Building the Kantorovich potential of five electrons on 11 sites of a kagome lattice

A finite lattice model has five electrons, at most one per site. Along two unit vectors at 60°, the sites are A (3,0), B (5,0), C (2,1), D (4,1), E (1,2), F (2,2), G (3,2), H (2,3), J (1,4), K (2,4), L (0,5):

    A   B
   C   D
  E F G
     H
    J K
   L

The Coulomb pair energy 36/r is rounded to w = 36, 21, 18, 14, 12, 10, 10, 9, 8, 7 at squared distances r² = 1, 3, 4, 7, 9, 12, 13, 16, 19, 25. The mean occupations are ρ = A 0.4, B 0.6, C 0.5, D 0.2, E 0.6, F 0.4, G 0.7, H 0.7, J 0.3, K 0.4, L 0.2. A plan is a mixture of configurations (lists of occupied sites) with these means, and V is the least mean repulsion of any plan. No quantum state with these occupations has less.

The pair energies are
   B  C  D  E  F  G  H  J  K  L
A 18 36 21 18 21 18 14 10 10  8
B    14 36 10 14 18 12  9 10  7
C       18 36 36 21 18 14 12 10
D          14 21 36 18 12 14  9
E             36 18 21 18 14 14
F                36 36 21 18 14
G                   36 18 21 12
H                      36 36 18
J                         36 36
K                            21

Given any potential u on the sites, call a configuration's repulsion minus its sum of u its net energy. If c is the lowest of the 462 net energies, averaging gives V ≥ c + Σ u_i ρ_i. Start from the potential of ρ less the one unit of charge nearest the site (its own first), rounded: u = A 63, B 51, C 83, D 76, E 75, F 106, G 92, H 96, J 72, K 68, L 47. The lowest is CDFHL, with c = 198 − 83 − 76 − 106 − 96 − 47 = −210, so V ≥ −210 + 389.7 = 179.7.

If every lowest configuration has at most k electrons in a set S, but ρ(S) > k, raising u on S by δ gains δ(ρ(S) − k), until a fuller configuration ties. Each step scans many sets for an S with a large gain. It lists the configurations that are lowest, then one that ties with them soonest and its present net energy.
1. S = EGHJK has ρ = 2.7 but gets 1 from CDFHL. ADEHJ has 3 there, at 182 − 63 − 76 − 75 − 96 − 72 = −200, so δ = 10/2 = 5. Now u = (63, 51, 83, 76, 80, 106, 97, 101, 77, 73, 47), c = −215, V ≥ 188.2.
2. S = ACGK has ρ = 2 but gets 1 from ADEHJ, CDFHL. ABEGJ has 2 there, at 155 − 63 − 51 − 80 − 97 − 77 = −213, so δ = 2. Now u = (65, 51, 85, 76, 80, 106, 99, 101, 77, 75, 47), c = −217, V ≥ 190.2.
3. S = ABCEFH has ρ = 3.2 but gets at most 3 from ABEGJ, ADEHJ, ADEHK, BCFGJ, BCGHJ, BCGHL, CDFHL, CDFJK. ABEGH has 4 there, at 183 − 65 − 51 − 80 − 99 − 101 = −213, so δ = 4. Now u = (69, 55, 89, 76, 84, 110, 99, 105, 77, 75, 47), c = −229, V ≥ 191.
4. S = ACEFGHJKL has ρ = 4.2 but gets 4 from ABEGH, ABEGJ, ADEHJ, ADEHK, BCFGJ, BCGHJ, BCGHL, CDFHL. AEFGK has 5 there, at 210 − 69 − 84 − 110 − 99 − 75 = −227, so δ = 2. Now u = (71, 55, 91, 76, 86, 112, 101, 107, 79, 77, 49), c = −237, V ≥ 191.4.
5. S = BEFHJKL has ρ = 3.2 but gets 3 from ABEGH, ABEGJ, ADEHJ, ADEHK, AEFGK, AEGHJ, AEGHL, BCFGJ, BCGHJ, BCGHL, CDFHL. BCFHK has 4 there, at 206 − 55 − 91 − 112 − 107 − 77 = −236, so δ = 1. Now u = (71, 56, 91, 76, 87, 113, 101, 108, 80, 78, 50), c = −240, V ≥ 191.6.
6. S = CE has ρ = 1.1 but gets 1 from ABEGH, ABEGJ, ADEHJ, ADEHK, AEFGK, AEGHJ, AEGHL, BCFGJ, BCFHK, BCGHJ, BCGHL, BEFGK, CDFHL. BCEGH has 2 there, at 204 − 56 − 91 − 87 − 101 − 108 = −239, so δ = 1. Now u = (71, 56, 92, 76, 88, 113, 101, 108, 80, 78, 50), c = −241, V ≥ 191.7.

The lowest configurations can now be mixed into ρ, and such a plan attains the bound:
probability | configuration | repulsion | sum of u
0.1 | ABEGH | 18 + 18 + 18 + 14 + 10 + 18 + 12 + 18 + 21 + 36 = 183 | 424
0.1 | ABEGJ | 18 + 18 + 18 + 10 + 10 + 18 + 9 + 18 + 18 + 18 = 155 | 396
0.1 | AEFGK | 18 + 21 + 18 + 10 + 36 + 18 + 14 + 36 + 18 + 21 = 210 | 451
0.1 | AEGHJ | 18 + 18 + 14 + 10 + 18 + 21 + 18 + 36 + 18 + 36 = 207 | 448
0.1 | BCFHK | 14 + 14 + 12 + 10 + 36 + 18 + 12 + 36 + 18 + 36 = 206 | 447
0.1 | BCGHJ | 14 + 18 + 12 + 9 + 21 + 18 + 14 + 36 + 18 + 36 = 196 | 437
0.1 | BCGHL | 14 + 18 + 12 + 7 + 21 + 18 + 10 + 36 + 12 + 18 = 166 | 407
0.1 | BEFGK | 10 + 14 + 18 + 10 + 36 + 18 + 14 + 36 + 18 + 21 = 195 | 436
0.1 | CDEHK | 18 + 36 + 18 + 12 + 14 + 18 + 14 + 21 + 14 + 36 = 201 | 442
0.1 | CDFHL | 18 + 36 + 18 + 10 + 21 + 18 + 9 + 36 + 14 + 18 = 198 | 439
Hence V = 0.1·183 + 0.1·155 + 0.1·210 + 0.1·207 + 0.1·206 + 0.1·196 + 0.1·166 + 0.1·195 + 0.1·201 + 0.1·198 = 191.7, which is 43.87 below the mean field, Σ_{i<j} w_ij ρ_i ρ_j = 235.57. Relative to that 43.87, the gap was 27% initially, 8.0% after step 1, 1.6% after step 3 and 0.23% after step 5.